Weighted clusters for a compass-type model on the maple-leaf lattice, K = (−0.2, −0.5, −1)

Spins 1/2 with Pauli matrices σ = (X, Y, Z) sit on the infinite maple-leaf lattice (3⁴.6). Its 2D cell has six sites (A1 to A6), and A4(0,−1) is A4 shifted by (0,−1) cells. Each cell's 15 bonds form three symmetry classes:
class 1, K₁ = −0.2: x-bonds A1–A2, A1–A6, A2–A6, A3–A4, A3–A5, A4–A5 (making triangles)
class 2, K₂ = −0.5: y-bonds A1–A4(0,−1), A2–A3, A5–A6(−1,0) (making dimers)
class 3, K₃ = −1: z-bonds A1–A3(0,−1), A1–A5(1,0), A2–A4(0,−1), A2–A5, A3–A6, A4–A6(−1,0) (making hexagons)
H = Σ K σᵞᵢσᵞⱼ counts each bond once. Here γ is the bond's own axis. Bound the ground-state energy per site, e.

Bounds are rounded outwards (lower ones down, upper ones up). Gaps and percentages come from the printed numbers.

Let k₁, k₂, k₃ be the means of ⟨σᵞσᵞ⟩ over each class. Then e = −0.2 k₁ − 0.25 k₂ − k₃. A site's half of its bonds splits by axis into anticommuting sums, with norms (0.2, 0.25, 1) at A1. Their squares add, so e ≥ −√(0.2² + 0.25² + 1²) ≥ −1.0500.

Any state bounds e from above. These repeat a unit along the given cell vectors, perhaps with commuting or disjoint gates on top, so that interval arithmetic can evaluate them on the infinite lattice.
optimized unit | repeated by | e ≤
six unentangled spins | (1,0) (0,1) | −1 + 10⁻⁶
six spins with 15 commuting gates exp(−iθSᶻSᶻ), one a bond, in local axes | (1,0) (0,1) | −1.0207
two 12-site clusters | (2,0) (0,2) | −1.0034
two 12-site clusters joined by six 4-site gates | (2,0) (1,2) | −1.0199

For Anderson's cluster bound, spread one cell's total couplings, −1.2 for k₁, −1.5 for k₂ and −6 for k₃, over the matching terms in a cluster, to make an operator W. Averaged over its symmetry copies, ⟨W⟩ = 6e in the ground state, so e ≥ λ/6 for its lowest eigenvalue λ. The weights can be tuned, and other terms added with weights that cancel over equivalent places, since neither changes that average. These are six of 47 clusters tried with tuned weights, each the best trade-off of bound and simplicity in its size range, except IV, picked as a weaker contrast:
I, A1 with four of its five neighbours: A1, A5(1,0), A6, A2, A4(0,−1)
II, A1 with its five neighbours and one further site: A1, A5(1,0), A6, A2, A4(0,−1), A3(0,−1), A3
III, a class-1 triangle with its six neighbours: A1, A2, A6, A3, A4(0,−1), A5(1,0), A5, A3(0,−1), A4(1,0)
IV, a class-3 hexagon with three of its twelve neighbours: A1, A3(0,−1), A6(0,−1), A4(1,−1), A2(1,0), A5(1,0), A6, A3(1,0), A4(1,0)
V, a class-2 bond with its six neighbours and two further sites: A1, A4(0,−1), A2, A3(0,−1), A6, A5(0,−1), A5(1,0), A6(−1,−1), A3, A2(0,−1)
VI, a class-1 triangle with its six neighbours and three further sites: A1, A2, A6, A3, A4(0,−1), A5(1,0), A5, A3(0,−1), A4(1,0), A4, A3(1,0), A5(0,−1)

The table has certified lower bounds on e, with the number of free weights in brackets. The gap is from a row's best bound to the best trial state's energy, relative to that energy's magnitude, 1.0207.
cluster | sites | bonds by class | equal weights | tuned weights | added pair terms | added four-site terms | gap | seconds
I | 5 | 3+2+2 | −1.0357 | −1.0290 (4) | −1.0290 (15) | −1.0285 (36) | 0.76% | 0.1
II | 7 | 4+3+4 | −1.0274 | −1.0241 (8) | −1.0241 (36) | not run | 0.33% | 0.2
III | 9 | 6+3+6 | −1.0285 | −1.0230 (2) | −1.0230 (6) | not run | 0.23% | 0.2
IV | 9 | 4+2+7 | −1.0654 | −1.0282 (10) | −1.0213 (66) | not run | 0.059% | 6
V | 10 | 6+5+6 | −1.0253 | −1.0216 (6) | −1.0216 (30) | not run | 0.088% | 0.8
VI | 12 | 12+3+6 | −1.0284 | −1.0213 (4) | −1.0213 (18) | not run | 0.059% | 5
On IV, tuned weights close 83% of the gap from −1.0654 and added pair terms 15%.

Number the sites of II from 1 to 7. Each row's terms share its weight evenly.
for | terms | equal weight | mean in a ground state of that W | tuned weight
k₁ | 1–3 | −0.3 | 0.075 | −0.1
k₁ | 1–4 | −0.3 | 0.076 | −0.4
k₁ | 3–4 | −0.3 | 0.107 | −0.4
k₁ | 5–6 | −0.3 | 0.102 | −0.3
k₂ | 1–5 | −0.5 | 0.112 | −0.6
k₂ | 2–3 | −0.5 | 0.167 | −0.2
k₂ | 4–7 | −0.5 | 0.167 | −0.7
k₃ | 1–2 | −1.5 | 0.975 | −0.6
k₃ | 1–6 | −1.5 | 0.983 | −0.1
k₃ | 3–7 | −1.5 | 0.964 | −1
k₃ | 4–5 | −1.5 | 0.967 | −4.3
Equal weights let k₃ be 0.964 on 3–7 but 0.983 on the equivalent 1–6. Tuning gives these two terms the weights −1.0 and −0.10, and both means become 0.974 in a mixture of the tuned W's lowest states. With these rounded weights, interval Cholesky factorization proves W ≥ −6.1449, so e ≥ −1.0242. The table's −1.0241 comes from a separate certificate, with the weights tuned to seven decimals.

The best lower bound is the table's entry for IV with added pair terms, whose certificate isn't printed. So −1.0213 ≤ e ≤ −1.0207. Diagonalizing 12 sites with periods (1,2) (1,0) gives an uncertified −1.0209.

Retuning cluster V, without added terms, at other values of K₁ gives these bounds, beside its uncertified means:
K₁ | e ≥ | k₁ | k₂ | k₃
−0.8 | −1.1551 | 0.45 | 0.13 | 0.77
−0.6 | −1.0834 | 0.28 | 0.13 | 0.89
−0.4 | −1.0419 | 0.15 | 0.13 | 0.95
0 | −1.0157 | 0.00 | 0.13 | 0.98
0.2 | −1.0210 | −0.05 | 0.13 | 0.98
0.6 | −1.0595 | −0.14 | 0.13 | 0.94
Used as a trial state at another K₁, the original ground state has energy e + (k₁)(K₁ + 0.2), which can't be below that row's bound. Since e ≤ −1.0207, K₁ = 0 gives k₁ ≥ (−1.0157 + 1.0207)/0.2 ≥ 0.025 and K₁ = −0.4 gives k₁ ≤ (−1.0419 + 1.0207)/(−0.2) ≤ 0.106.